Ground-state bootstrap of a Fermi–Pasta–Ulam–Tsingou chain with fixed ends

On the whole of ℝ³, with ħ = 1, H = ½(p_x² + p_y² + p_z²) + V and
  V = −0.5[x² + (y − x)² + (z − y)² + z²] + 0.25[x³ + (y − x)³ + (z − y)³ − z³] + 0.5[x⁴ + (y − x)⁴ + (z − y)⁴ + z⁴] + x².
Bound the ground energy E₀ on both sides.

Bounds, including derived ones, are rounded outwards (lower ones down, upper ones up). Widths, growth factors and percentages come from the printed numbers, and keep two significant digits.

Expanded, V = x⁴ − 2x³y + 3x²y² − 2xy³ + y⁴ − 2y³z + 3y²z² − 2yz³ + z⁴ + 0.75x²y − 0.75xy² + 0.75y²z − 0.75yz² + xy − y² + yz − z². The partial derivatives of V are
  V_x = 4x³ − 6x²y + 6xy² − 2y³ + 1.5xy − 0.75y² + y
  V_y = −2x³ + 6x²y − 6xy² + 4y³ − 6y²z + 6yz² − 2z³ + 0.75x² − 1.5xy + 1.5yz − 0.75z² + x − 2y + z
  V_z = −2y³ + 6y²z − 6yz² + 4z³ + 0.75y² − 1.5yz + y − 2z
Stationarity, ⟨[H, O]⟩ = 0, gives
  O = xp_x: ⟨p_x²⟩ = 4⟨x⁴⟩ − 6⟨x³y⟩ + 6⟨x²y²⟩ − 2⟨xy³⟩ + 1.5⟨x²y⟩ − 0.75⟨xy²⟩ + ⟨xy⟩
  O = yp_y: ⟨p_y²⟩ = −2⟨x³y⟩ + 6⟨x²y²⟩ − 6⟨xy³⟩ + 4⟨y⁴⟩ − 6⟨y³z⟩ + 6⟨y²z²⟩ − 2⟨yz³⟩ + 0.75⟨x²y⟩ − 1.5⟨xy²⟩ + 1.5⟨y²z⟩ − 0.75⟨yz²⟩ + ⟨xy⟩ − 2⟨y²⟩ + ⟨yz⟩
  O = zp_z: ⟨p_z²⟩ = −2⟨y³z⟩ + 6⟨y²z²⟩ − 6⟨yz³⟩ + 4⟨z⁴⟩ + 0.75⟨y²z⟩ − 1.5⟨yz²⟩ + ⟨yz⟩ − 2⟨z²⟩
  O = p_x: 4⟨x³⟩ − 6⟨x²y⟩ + 6⟨xy²⟩ − 2⟨y³⟩ + 1.5⟨xy⟩ − 0.75⟨y²⟩ + ⟨y⟩ = 0
  O = p_y: −2⟨x³⟩ + 6⟨x²y⟩ − 6⟨xy²⟩ + 4⟨y³⟩ − 6⟨y²z⟩ + 6⟨yz²⟩ − 2⟨z³⟩ + 0.75⟨x²⟩ − 1.5⟨xy⟩ + 1.5⟨yz⟩ − 0.75⟨z²⟩ + ⟨x⟩ − 2⟨y⟩ + ⟨z⟩ = 0
So E₀ = ⟨ε⟩, with ε = 3x⁴ − 6x³y + 9x²y² − 6xy³ + 3y⁴ − 6y³z + 9y²z² − 6yz³ + 3z⁴ + 1.875x²y − 1.875xy² + 1.875y²z − 1.875yz² + 2xy − 2y² + 2yz − 2z².

Every state has ⟨O†O⟩ ≥ 0, and the ground state also has ⟨O†[H, O]⟩ ≥ 0, as O cannot lower its energy. For O = ∂_x + W, with a polynomial W, these are ⟨P⟩ ≥ 0 and ⟨N⟩ ≥ 0, where
  P = xV_x + W² − W_x, N = ½V_xx − 2WV_x + 0.5|∇W|², and likewise in the other variables.

From below:
  O = ∂_x − 0.1 + 1.4x − 0.3y − 0.1z + 0.2x² + 0.1xy − 0.1yz: P₁ = 4.04x⁴ − 5.96x³y + 6.01x²y² − 0.04x²yz − 2xy³ − 0.02xy²z + 0.01y²z² + 0.56x³ + 1.66x²y − 0.04x²z − 0.81xy² − 0.3xyz + 0.06y²z + 0.02yz² + 1.92x² + 0.14xy − 0.28xz + 0.09y² + 0.08yz + 0.01z² − 0.68x − 0.04y + 0.02z − 1.39
  O = ∂_y − 0.3x + y − 0.3z + 0.3x² − 0.5xy + 0.1y² + 0.3yz − 0.2z²: P₂ = 0.09x⁴ − 2.3x³y + 6.31x²y² + 0.18x²yz − 0.12x²z² − 6.1xy³ − 0.3xy²z + 0.2xyz² + 4.01y⁴ − 5.94y³z + 6.05y²z² − 2.12yz³ + 0.04z⁴ − 0.18x³ + 1.65x²y − 0.18x²z − 2.56xy² + 0.12xyz + 0.12xz² + 0.2y³ + 2.04y²z − 1.33yz² + 0.12z³ + 0.09x² + 0.4xy + 0.18xz − y² + 0.4yz + 0.09z² + 0.5x − 0.2y − 0.3z − 1
  O = ∂_z − 0.1x − 0.3y + 0.9z + 0.1x² − 0.1xz + 0.2y² − 0.3yz − 0.2z²: P₃ = 0.01x⁴ − 0.02x³z + 0.04x²y² − 0.06x²yz − 0.03x²z² − 0.04xy²z + 0.06xyz² + 0.04xz³ + 0.04y⁴ − 2.12y³z + 6.01y²z² − 5.88yz³ + 4.04z⁴ − 0.02x³ − 0.06x²y + 0.2x²z − 0.04xy² + 0.12xyz − 0.14xz² − 0.12y³ + 1.29y²z − 1.92yz² − 0.36z³ + 0.01x² + 0.06xy − 0.18xz + 0.09y² + 0.46yz − 1.19z² + 0.1x + 0.3y + 0.4z − 0.9
  ε − 0.5P₁ − 0.5P₂ − 0.5P₃ = 0.93x⁴ − 1.87x³y + 0.01x³z + 2.82x²y² − 0.04x²yz + 0.075x²z² − 1.95xy³ + 0.18xy²z − 0.13xyz² − 0.02xz³ + 0.975y⁴ − 1.97y³z + 2.965y²z² − 2yz³ + 0.96z⁴ − 0.18x³ + 0.25x²y + 0.01x²z − 0.17xy² + 0.03xyz + 0.01xz² − 0.04y³ + 0.18y²z − 0.26yz² + 0.12z³ − 1.01x² + 1.7xy + 0.14xz − 1.59y² + 1.53yz − 1.455z² + 0.04x − 0.03y − 0.06z + 1.645
This is 0.63 plus a sum of squares, whose exact Gram matrix has size 10.
Hence E₀ ≥ 0.63.

From above:
  O = ∂_x + 3.3x: N₄ = −26.4x⁴ + 39.6x³y − 39.6x²y² + 13.2xy³ − 9.9x²y + 4.95xy² + 6x² − 12.6xy + 3y² + 0.75y + 5.445
  O = ∂_y + 3.3y − 0.1z: N₅ = 13.2x³y − 0.4x³z − 39.6x²y² + 1.2x²yz + 39.6xy³ − 1.2xy²z − 26.4y⁴ + 40.4y³z − 40.8y²z² + 14.4yz³ − 0.4z⁴ − 4.95x²y + 0.15x²z + 9.9xy² − 0.3xyz − 9.9y²z + 5.25yz² − 0.15z³ + 3x² − 12.6xy + 0.2xz + 19.2y² − 13yz + 3.2z² − 0.75x + 0.75z + 4.45
  O = ∂_z − 0.1y + 3.1z: N₆ = −0.4y⁴ + 13.6y³z − 38.4y²z² + 38yz³ − 24.8z⁴ + 0.15y³ − 4.95y²z + 9.3yz² + 3.2y² − 12.6yz + 18.4z² − 0.75y + 3.81
  −ε − 0.14N₄ − 0.14N₅ − 0.14N₆ − 0.03V_x − 0.01V_y + 0.03V_z = 0.696x⁴ − 1.392x³y + 0.056x³z + 2.088x²y² − 0.168x²yz − 1.392xy³ + 0.168xy²z + 0.752y⁴ − 1.56y³z + 2.088y²z² − 1.336yz³ + 0.528z⁴ − 0.1x³ + 0.324x²y − 0.021x²z − 0.324xy² + 0.042xyz − 0.061y³ + 0.444y²z − 0.402yz² + 0.161z³ − 1.2675x² + 1.498xy − 0.028xz − 1.511y² + 1.524yz − 1.0165z² + 0.095x + 0.02y − 0.175z − 1.9187
This is −3.1 plus a sum of squares, whose exact Gram matrix has size 10.
Hence E₀ ≤ 3.1.

Give weight 1 to x, y and z and weight 2 to each momentum. Both conditions, for all O up to a total weight, and stationarity, for products of two such O, form a semidefinite program in the moments. Its least and greatest ⟨H⟩ bound E₀, and its duals are checked exactly. The width between the bounds is relative to the zero-point energy, E₀ − min V ≈ 2.07.

constraints | free moments | lower | upper | width | seconds
⟨V⟩ with position moments only | 34 | −0.3824 | none | — | 0.02
weight 2, without ⟨O†[H, O]⟩ ≥ 0 | 28 | 0.82 | none | — | 0.03
weight 2 (13 operators) | 46 | 0.82 | 2.76 | 0.94 | 0.07
weight 3 (32 operators) | 134 | 1.672 | 1.82 | 0.071 | 2
weight 4 (71 operators) | 263 | 1.68512 | 1.6883 | 0.0015 | 24

Trial states give E₀ ≤ 1.88 (Hartree product) and E₀ ≤ 1.68525 (24 oscillator states a variable). The bootstrap's upper bound passes the first at weight 3.

With constraints left out at weight 3, each bound's distance from the opposite end of the best interval, [1.68512, 1.68525], grows by the factor in brackets:

restriction | lower | upper
⟨O†O⟩ only without momenta | −0.08 (×130) | 2.58 (×6.6)
⟨O†O⟩ only to weight 2 | 0.82 (×65) | 2.75 (×7.9)
no O of weight 3 acts on x | 1.46 (×17) | 2.19 (×3.7)
no O of weight 3 acts on y | 1.23 (×34) | 2.40 (×5.3)
no O of weight 3 acts on z | 1.28 (×31) | 2.28 (×4.4)

The same constraints bound other means. The further columns are uncertified.

mean of | certified at weight 3 | a loose optimum at weight 2, without ⟨O†[H, O]⟩ ≥ 0 | Hartree product state
x | [0.011, 0.052] | 0.056 | 0.041
y | [−0.06, 0.07] | 0.032 | −0.010
z | [−0.09, 0.04] | −0.00011 | −0.079
x² | [0.266, 0.287] | 0.38 | 0.25
y² | [0.346, 0.421] | 0.58 | 0.25
z² | [0.351, 0.424] | 0.62 | 0.31
xy | [0.072, 0.101] | 0.12 | −0.00041
yz | [0.101, 0.166] | 0.21 | 0.00080
xz | [0.024, 0.055] | 0.063 | −0.0032

The variance of y is at least 0.341, so the dipole sum rule makes its polarizability at least 4 × 0.341² ≥ 0.465. A Gaussian with variances 0.24, 0.25 and 0.29, centred at (0.04, −0.01, −0.07), gives E₀ ≤ 1.912, above the best upper bound by 11% of the zero-point energy. The harmonic approximation min V + ½Σω, with min V ≈ −0.382 and ω ≈ 0.83, 1.61, 2.69, gives 2.183, which is provably too high.